Proving the ground-state spin of a Möbius ladder with 3 rungs as a site energy varies

The six sites have one orbital each, and the nine bonds are 1–2–3–4–5–6, 1–4, 1–6, 2–5 and 3–6. The Hamiltonian is H = −t Σ hᵢⱼ + U Σ nᵢ↑nᵢ↓, where hᵢⱼ = Σσ (c†ᵢσ cⱼσ + h.c.) hops along a bond. Here t = 1 and U = 12, so energies are in units of t.

Let H(λ) be this Hamiltonian with the energy of sites 1, 2 and 3 lowered by λ. E(S) is the finite model's lowest energy with four electrons and total spin S. Which spin is lowest at each point of 0 ≤ λ ≤ 2?

Lower bounds are rounded down (after a tiny safety margin that can shift even round values), intervals where the spin is proved are rounded inwards, and those that contain a crossing outwards. Percentages come from the printed intervals.

Values on a grid prove nothing in between, but each E is a minimum of functions linear in λ, and so is concave. It therefore lies above the chord through any two lower bounds, between their points, and below the straight line ⟨H(λ)⟩ of any one trial state, whose slope is that state's occupation of the shifted sites, with a minus sign. The lower bounds below come from verified Cholesky factorizations (the numbers of multiplets are 105 for S = 0 and 105 for S = 1; 0.07 s in all), and the lines from the lowest state at each point, rounded upwards.

λ | E(0) ≥ | line above E(0) | E(1) ≥ | line above E(1) | other spins ≥
0 | −4.0827 | −4.0826 − 1.6855λ | −4.1845 | −4.1844 − 2.1492λ | −3.0001
1 | −6.6175 | −3.9855 − 2.6319λ | −6.6245 | −4.0935 − 2.5308λ | −5.5769
1.07 | −6.8021 | −3.9741 − 2.6429λ | −6.8020 | −4.0808 − 2.543λ | −5.7627
1.2 | −7.1470 | −3.9519 − 2.6624λ | −7.1341 | −4.0554 − 2.5655λ | −6.1096
2 | −9.3182 | −3.7986 − 2.7597λ | −9.2376 | −3.8604 − 2.6885λ | −8.2887

The lines above E(1) from λ = 0 and 1 meet at λ ≈ 0.23821, at a height of −4.6964. The nearest rival chord, under E(0), is at −4.6865 there and clears both ends too, so S = 1 on that whole interval. Between λ = 1.2 and 1.07, the chord under E(1) minus the line −3.9519 − 2.6624λ above E(0) goes from 0.01268 to −0.001332, which gives S = 0 from 1.2 down to 1.083. The points were chosen one at a time, each near the middle of a long stretch that was still open. Using every interval's chords and the lines from its two ends, they decide this much:

point added | proved | share of the range left open
0 and 2 | S = 1 on (0, 0.21); S = 0 on (1.66, 2) | 73%
1 | S = 1 on (0, 1.04); S = 0 on (1.38, 2) | 17%
1.2 | S = 1 on (0, 1.058); S = 0 on (1.085, 2) | 1.4%
1.07 | S = 1 on (0, 1.0669); S = 0 on (1.07, 2) | 0.16%

The triplet and the singlet cross somewhere in 1.0669 ≤ λ ≤ 1.0700. At λ = 1.07 their lines' slopes are −2.543 and −2.6429, so raising λ favours the singlet.